Choosing moments to bound the energy of a seven-site cluster with 10 bonds in the Hubbard model

The seven sites have one orbital each, and the 10 bonds are 1–2–…–7, 1–4, 1–7, 2–4 and 2–5. The Hamiltonian is H = −t Σ hᵢⱼ + Σ εᵢnᵢ + U Σ nᵢ↑nᵢ↓, where hᵢⱼ = Σσ (c†ᵢσ cⱼσ + h.c.) hops along a bond. Here t = −1 and U = 6, so energies are in units of |t|. The site energy εᵢ is −2 on sites 2 and 4, and 0 elsewhere.

E₀ is the lowest energy of this finite lattice model with eight electrons. Which of 12 families of constraints raise a lower bound on it most cheaply?

Bounds are rounded outwards (lower ones down, upper ones up), and in the table of candidates, shares between 1.5% and 2% are rounded down. Unless stated otherwise, gaps and percentages come from the printed numbers.

The one-electron levels are −3.069, −3, −1.618, −0.278, 0.618, 1 and 2.346, so eight free electrons close a shell below a gap of 0.896, at a total of −15.93. With the interaction, the best determinant found, with Sᶻ = 1, gives E₀ ≤ −4.0135, and a Lanczos vector of spin 0 over 1225 determinants gives E₀ ≤ −4.8853. Their difference, 0.8718, serves as the correlation energy.

A ground state makes the matrix ⟨A†B⟩ positive semidefinite for A, B in any list of operators, and has ⟨A†(Σnᵢ − 8)⟩ = 0, so the least ⟨H⟩ under these conditions is a lower bound. The first list has 1, cᵢσ, nᵢ, nᵢ↑nᵢ↓, cᵢ↑cᵢ↓, the spins Sᵢ and their adjoints. Averaging over spin rotations and the four permutations of the sites that preserve H leaves 75 unknown moments, and the bound is −9.6144. No state has the optimal moments found. They make site 1 empty, single and double with probabilities p₀ = 0.000, p₁ = 1.000 and p₂ = 0.000, for which Cauchy–Schwarz limits √(⟨h₁₂⟩² + ⟨h₁₄⟩² + ⟨h₁₇⟩²) to √(8p₁)(√p₀ + √p₂) = 0.00, yet they have √(0.588² + 0.588² + 1.666²) = 1.86.

At site 1 the equations of motion are
  [c₁↑, H] = c₂↑ + c₄↑ + c₇↑ + 6n₁↓c₁↑,
  [n₁↓c₁↑, H] = 6n₁↓c₁↑ + (n₁↓c₂↑ − S⁻₁c₂↓ + c†₂↓c₁↑c₁↓) + (n₁↓c₄↑ − S⁻₁c₄↓ + c†₄↓c₁↑c₁↓) + (n₁↓c₇↑ − S⁻₁c₇↓ + c†₇↓c₁↑c₁↓).
They suggest some of these 12 candidates, each taken together with adjoints, spin-rotated images and i ↔ j:
- Hubbard operators: nᵢ↓cᵢ↑ on the 7 sites
- bond hops: c†ᵢσ cⱼσ′ on the 10 bonds
- bond pairs: cᵢσ cⱼσ′ on the 10 bonds
- spin-dressed electrons: Sᶻᵢcⱼ↑ + S⁻ᵢcⱼ↓ on the 10 bonds
- charge-dressed electrons: nᵢcⱼ↑ on the 10 bonds
- pair-dressed holes: c†ⱼ↓cᵢ↑cᵢ↓ on the 10 bonds
- spin-3/2 operators: S⁺ᵢcⱼ↓ on the 10 bonds
- exchange operators: Sᵢ·Sⱼ on the 10 bonds
- distant spin dressings: Sᶻᵢcₖ↑ + S⁻ᵢcₖ↓ on the 9 pairs i, k two bonds apart
- distant pair dressings: c†ₖ↓cᵢ↑cᵢ↓ on the 9 pairs i, k two bonds apart
- two-site density matrices: ρ ⪰ 0 on the 10 bonds
- three-site density matrices: ρ ⪰ 0 on the 15 connected triples

Each round tries every candidate left. The table gives the share of the remaining gap that it closes, and in brackets the moments that it adds. Of those that close at least 2% and a third of the round's largest share, the best per added moment is kept. A row ends when its family is kept. We stop after six rounds. Figures for sets whose bounds aren't printed use unrounded values.

candidate | round 1 | round 2 | round 3 | round 4 | round 5 | round 6
Hubbard operators | 80% (27) | 66% (14)
bond hops | 75% (106) | 61% (98) | 2% (98) | 7% (79) | 1% (62) | 1% (47)
bond pairs | 56% (57) | 35% (49) | 0% (49) | 0% (41) | 0% (41) | 0% (33)
spin-dressed electrons | 0% (95) | 27% (82) | 56% (107)
charge-dressed electrons | 51% (93) | 28% (80) | 8% (105) | 10% (153) | 15% (189)
pair-dressed holes | 50% (85) | 20% (77) | 2% (108) | 7% (152) | 13% (189) | 11% (237)
spin-3/2 operators | 0% (81) | 5% (71) | 0.1% (71) | 10% (23) | 3% (4) | 0.1% (4)
exchange operators | 0% (49) | 0.2% (49) | <0.1% (49) | 0% (45) | 0.1% (34) | <0.1% (34)
distant spin dressings | 0% (88) | 14% (88) | 35% (104) | 49% (155)
distant pair dressings | 3% (80) | 3% (80) | 3% (103) | 1.7% (159) | 3% (189) | 5% (244)
two-site density matrices | 42% (13)
three-site density matrices | 72% (354) | 51% (341) | 26% (330) | 23% (272) | 13% (258) | 11% (210)

round | added | moments | largest block | seconds for the kept set | E₀ ≥ | gap/correlation energy
1 | two-site density matrices | 88 | 8 | 0.07 | −7.6048 | 312%
2 | Hubbard operators | 102 | 8 | 0.08 | −5.8044 | 105%
3 | spin-dressed electrons | 209 | 16 | 0.1 | −5.2937 | 47%
4 | distant spin dressings | 364 | 23 | 0.2 | −5.0951 | 24%
5 | charge-dressed electrons | 553 | 31 | 0.5 | −5.0638 | 20%
6 | three-site density matrices | 763 | 31 | 0.9 | −5.0436 | 18%

The spin-dressed electrons work together with the two-site density matrices: they raise the bound by under 0.001 in round 1, but by 0.738 in round 2. Once the Hubbard operators are in, the gain from bond hops falls from 1.657 to 0.021. Leaving one family out of the final set multiplies its gap by 1.00 (two-site density matrices), 3.1 (Hubbard operators), 2.5 (spin-dressed electrons), 1.78 (distant spin dressings), 1.15 (charge-dressed electrons) and 1.13 (three-site density matrices).

Here are some uncertified moments of the optima found, beside the symmetry-averaged trial state's. Some spin correlations are left out.

moment | round 1 | round 2 | round 6 | trial state
⟨n₁⟩ | 1.012 | 1.036 | 1.026 | 1.008
⟨n₂⟩ | 1.450 | 1.442 | 1.443 | 1.453
⟨n₃⟩ | 1.055 | 1.032 | 1.044 | 1.064
⟨n₆⟩ | 1.010 | 1.006 | 1.009 | 1.007
⟨n₁↑n₁↓⟩ | 0.064 | 0.096 | 0.096 | 0.087
⟨n₂↑n₂↓⟩ | 0.467 | 0.468 | 0.467 | 0.478
⟨n₃↑n₃↓⟩ | 0.079 | 0.074 | 0.102 | 0.125
⟨n₆↑n₆↓⟩ | 0.062 | 0.062 | 0.064 | 0.059
⟨h₁₂⟩ | −0.780 | −0.694 | −0.602 | −0.529
⟨h₁₇⟩ | −1.191 | −0.862 | −0.854 | −1.019
⟨h₂₃⟩ | −0.858 | −0.774 | −0.793 | −0.893
⟨h₂₄⟩ | −1.029 | −1.049 | −1.031 | −1.030
⟨h₆₇⟩ | −1.142 | −0.895 | −0.673 | −0.332
⟨S₁·S₂⟩ | – | – | −0.095 | −0.073
⟨S₁·S₇⟩ | – | – | −0.416 | −0.548
⟨S₂·S₃⟩ | – | – | −0.165 | −0.196
⟨S₂·S₄⟩ | – | – | −0.129 | −0.119
⟨S₆·S₇⟩ | – | – | −0.282 | −0.018

With the multipliers checked in interval arithmetic, the families kept give −5.0436 ≤ E₀ ≤ −4.8853. For other values of U, here is the bracket with the first list and Hubbard operators, and the share of it that one more family closes.

U | −8 | −2 | 1 | 2 | 4 | 8 | 16
E₀ ≤ | −42.113 | −21.278 | −13.585 | −11.461 | −7.849 | −2.286 | 6.767
E₀ ≥ | −42.608 | −21.556 | −13.688 | −11.805 | −8.613 | −3.264 | 5.826
bond hops | 10% | 0% | 0% | 1% | 2% | 1% | 5%
bond pairs | 0% | 0% | 0% | 0% | 0% | 0% | 1%
spin-dressed electrons | 27% | 24% | 62% | 64% | 60% | 53% | 50%
charge-dressed electrons | 49% | 36% | 31% | 21% | 14% | 7% | 9%
pair-dressed holes | 31% | 15% | 12% | 8% | 5% | 2% | 3%
spin-3/2 operators | 0% | 0% | 0% | 0% | 0% | 0% | 0%
exchange operators | 0% | 0% | 0% | 0% | 0% | 0% | 0%
distant spin dressings | 5% | 27% | 55% | 50% | 36% | 26% | 30%
distant pair dressings | 9% | 17% | 16% | 9% | 4% | 2% | 5%
two-site density matrices | 13% | 3% | 1% | 2% | 2% | 1% | 5%
three-site density matrices | 48% | 16% | 18% | 22% | 24% | 33% | 55%